Closed-walk bounds for the Γ-matrix Kitaev model on a five-coordinated tetragonal net, K = (3, 2, 2)

Spins 3/2, each with five anticommuting Hermitian matrices Γ that square to 1, sit on an infinite five-coordinated tetragonal net. Its 3D cell has eight sites (A1 to A8), and A3(0,1,0) is A3 shifted by (0,1,0) cells. Each cell's 20 bonds form three symmetry classes:
class 1, K₁ = 3: A1–A3, A1–A3(0,1,0), A2–A5(0,1,−1), A2–A5(−1,1,−1), A4–A6, A4–A6(0,1,0), A7–A8(0,1,−1), A7–A8(−1,1,−1) (making chains)
class 2, K₂ = 2: A1–A6(1,0,0), A2–A8(0,2,−1), A3–A4(1,−1,0), A5–A7(1,0,1) (making dimers)
class 3, K₃ = 2: A1–A2, A1–A7, A2–A4, A3–A5, A3–A8, A4–A7, A5–A6, A6–A8 (making squares)
A site uses a different Γ for each of its bonds in H = Σ K ΓᵢΓⱼ. Bound the ground-state energy per site, e, without assuming a flux sector.

Bounds are rounded outwards (lower ones down, upper ones up), and any percentage after “over” down. Gaps come from the printed bounds.

Kitaev's mapping turns H into free Majorana fermions with conserved bond signs uᵢⱼ = −uⱼᵢ = ±1. For the best signs, e = −⟨|ε|⟩/2, averaged over the eigenvalues ε of Mᵢⱼ = iKuᵢⱼ. Row sums show |ε| ≤ 12. The moments μₙ = ⟨εⁿ⟩ count closed walks, and odd loops cancel against their reverses. Let w₁, w₂ be the mean product of iu around these loops, from −1 (π flux) to 1:
w₁: A1–A3–A4(1,−1,0)–A6(1,0,0), four squares a cell
w₂: A1–A2–A4–A7, two squares a cell
With ΣK² = 30 at A1,
  μ₂ = 30
  μ₄ = 1590 + 144w₁ + 32w₂
  μ₆ = 100500 + 20304w₁ + 4992w₂ + 10584v
where −1 ≤ v ≤ 1 averages the 36 further loops a cell that 6 steps can trace.

Cauchy–Schwarz gives e ≥ −√μ₂/2 ≥ −2.7387. An even polynomial that touches t = |ε| from above at 4 and 8 uses more:
  180224 + 19200t² − 192t⁴ + t⁶ − 110592t = (t − 4)²(t − 8)²(176 + 24t + t²) ≥ 0.
Averaging gives 110592⟨|ε|⟩ ≤ 551444 − 7344w₁ − 1152w₂ + 10584v, which is at most 570524, at w₁ = −1, w₂ = −1 and v = 1. So e ≥ −142631/55296 > −2.5795.

For a trial sector, take u = 1 along each bond as listed, but −1 on A1–A7, A2–A4, A3–A8 and A6–A8, repeated in every cell. Then w₁ = −1 and w₂ = −1, and this sector has μ₄ = 1414 and μ₆ = 77148. Hölder's inequality gives e ≤ −√(μ₂³/μ₄)/2 ≤ −2.1848, and polynomials under |ε| of degree 8 and 32 give −2.3669 and −2.4729. An uncertified band sum is −2.4790.

Any even polynomial above |ε| on [0, 12] bounds e from below once every loop is given its worst flux. A linear program picks one of each degree, and Sturm's theorem checks it. The last two columns describe the uncertified optimum, and like the gap they use the loop relations.
degree | loop types | e ≥ | with loop relations | relative gap to −2.4729 | touches at t | w₁, w₂
2 | 0 | −2.7387 | −2.7387 | 11% | 5.5 | –
4 | 2 | −2.6567 | −2.6567 | 7.4% | 5.0, 12.0 | −1, −1
6 | 8 | −2.5789 | −2.5443 | 2.9% | 3.7, 8.1 | −1, 1
8 | 42 | −2.5789 | −2.5303 | 2.3% | 3.5, 7.7, 12.0 | −1, 1
10 | 350 | −2.5789 | −2.5109 | 1.5% | 2.8, 6.5, 8.7 | −1, 0
The 7448 loop relations at degree 10 are among the linear inequalities that follow when two loops' signs fix that of a third.

The best lower bound is the table's entry for degree 10 with loop relations, from a separate polynomial that isn't printed. So −2.5109 ≤ e ≤ −2.4729. At degree 10 with the loop relations, w₁ ≥ 0.33 would force e ≥ −2.4725, so over 33% of those squares have π flux. The 0.038 between the bounds is too wide for this energy argument to fix the sign of w₁ or w₂.